Glauber dynamics of a soft Widom–Rowlinson mixture on the two-leg ladder

Every site of the two-leg ladder (each site has 2 leg bonds and 1 rung bond) has a particle A or B, or none (0). A configuration's weight has a factor 1/2 per bond that joins A to B and 2 per particle. At rate 1 each site is redrawn given the rest. Bound the generator's least nonzero decay rate Δ, for all large periodic systems whose length is a multiple of 6 cells.

All bounds and ranges are rounded outwards (lower limits down, upper ones up). The percentage width comes from the printed bounds.

Dobrushin's bound. A one-site difference between two coupled copies heals at rate 1. It spreads to a neighbour no faster than its influence, the total variation by which it changes that neighbour's law. So Δ ≥ 1 − Σ influence. Throughout, outside neighbours are treated as independent, even if shared or adjacent, which only adds cases. A site's law, as one neighbour (the partner) changes, with one row for each value of its odds, up to symmetry:
other neighbours | odds A:0:B without the partner | odds if the partner is A, 0, B | influence
leg bond:
leg A, rung B | 1:1:1 | 2:2:1, 1:1:1, 1:2:2 | 1/5
leg 0, rung 0 | 2:1:2 | 2:1:1, 2:1:2, 1:1:2 | 1/4
leg A, rung 0 | 2:1:1 | 4:2:1, 2:1:1, 1:1:1 | 5/21
leg A, rung A | 4:2:1 | 8:4:1, 4:2:1, 2:2:1 | 14/65
rung bond:
leg AB | 1:1:1 | 2:2:1, 1:1:1, 1:2:2 | 1/5
leg 00 | 2:1:2 | 2:1:1, 2:1:2, 1:1:2 | 1/4
leg A0 | 2:1:1 | 4:2:1, 2:1:1, 1:1:1 | 5/21
leg AA | 4:2:1 | 8:4:1, 4:2:1, 2:2:1 | 14/65
Here 1 − (2·1/4 + 1·1/4) gives Δ ≥ 1/4.

Pairs. Minus the generator is a sum H of projectors hₓ = 1 − (conditional average over site x), which commute unless adjacent, so H² ≥ H + Σ{h,h′} over bonds. Also {h,h′} ≥ −c(h + h′), with c the two sites' maximal correlation given the rest. The largest distinct values:
bond | their odds without each other | joint weights | c²
leg | 2:1:2, 2:1:2 | [[4,2,2], [2,1,2], [2,2,4]] | 1/16
rung | 2:1:2, 2:1:2 | [[4,2,2], [2,1,2], [2,2,4]] | 1/16
So the largest c on each bond equals the largest influence, and this gains nothing on Dobrushin.

The coefficient of h may depend on the other sites, which h leaves alone. An exact check shows {h,h′} + ah + a′h′ ≥ 0 with these a, listed by the site's odds without its partner, for partner A, 0, B:
leg bond: 4:2:1 → 0.22, 0.17, 0.21; 2:1:1 → 0.24, 0.19, 0.24; 2:1:2 → 0.27, 0.22, 0.27; 1:1:1 → 0.22, 0.18, 0.22; 1:1:2 → 0.24, 0.19, 0.24; 1:2:4 → 0.21, 0.17, 0.22
rung bond: 4:2:1 → 0.22, 0.17, 0.21; 2:1:1 → 0.24, 0.19, 0.24; 2:1:2 → 0.27, 0.22, 0.27; 1:1:1 → 0.22, 0.18, 0.22; 1:1:2 → 0.24, 0.19, 0.24; 1:2:4 → 0.21, 0.17, 0.22
Over its bonds, a site's a add up, for example, to 0.21 + 0.22 + 0.22 = 0.65 amid leg AB, rung A; 0.19 + 0.27 + 0.19 = 0.65 amid leg A0, rung 0; 0.24 + 0.24 + 0.18 = 0.66 amid leg AB, rung 0; 0.18 + 0.24 + 0.24 = 0.66 amid leg A0, rung B; 0.22 + 0.21 + 0.22 = 0.65 amid leg AB, rung B; 0.24 + 0.18 + 0.24 = 0.66 amid leg 0B, rung A; 0.27 + 0.19 + 0.19 = 0.65 amid leg 0B, rung 0. The largest possible sum is 0.66, so Δ ≥ 0.34.

Clusters. A semidefinite program shares the products in H² among the bonds and the connected sets of k sites, so that each set's Σb{h,h′} + Σah is ≥ 0 for every boundary. Then Δ ≥ 1 − Σa, summed over the sets that contain a site.
k | shapes | boundary cases | Δ ≥ (each a constant) | Δ ≥ (each a depends on the neighbours) | unknowns in the latter | seconds
2 | 2 | 42 | 0.249 | 0.359 | 36 | 0.05
3 | 2 | 213 | 0.292 | 0.375 | 140 | 3
Without the positive products of non-neighbours, k = 3 gives 0.372.

Upper bound. Δ ≤ ⟨H²⟩/⟨H⟩ for any test function. Take Σεₓuₓ, with u = 1, 0, −1 on A, 0, B and ε of one sign. With dₓ = hₓuₓ, the ratio is 1 + 2Σ_bonds Re(ε*ε′)⟨dd′⟩/Σ_sites |ε|²⟨d²⟩. Each average lies between its extremes over all boundary conditions of a surrounding patch:
patch | ⟨d²⟩ | ⟨dd′⟩ leg | ⟨dd′⟩ rung | Δ ≤
6 sites (0.02 s) | 0.58 to 0.597 | −0.123 to −0.114 | −0.122 to −0.115 | 0.426
10 sites (0.04 s) | 0.587 to 0.59 | −0.1186 to −0.1177 | −0.1184 to −0.1179 | 0.402
12 sites (0.2 s) | 0.5883 to 0.5888 | −0.1183 to −0.118 | −0.1183 to −0.118 | 0.399
Per cell, the last is 1 + (−4·0.118 − 2·0.118)/(2·0.5888). So 0.375 ≤ Δ ≤ 0.399, a width of 6.0% of the upper bound.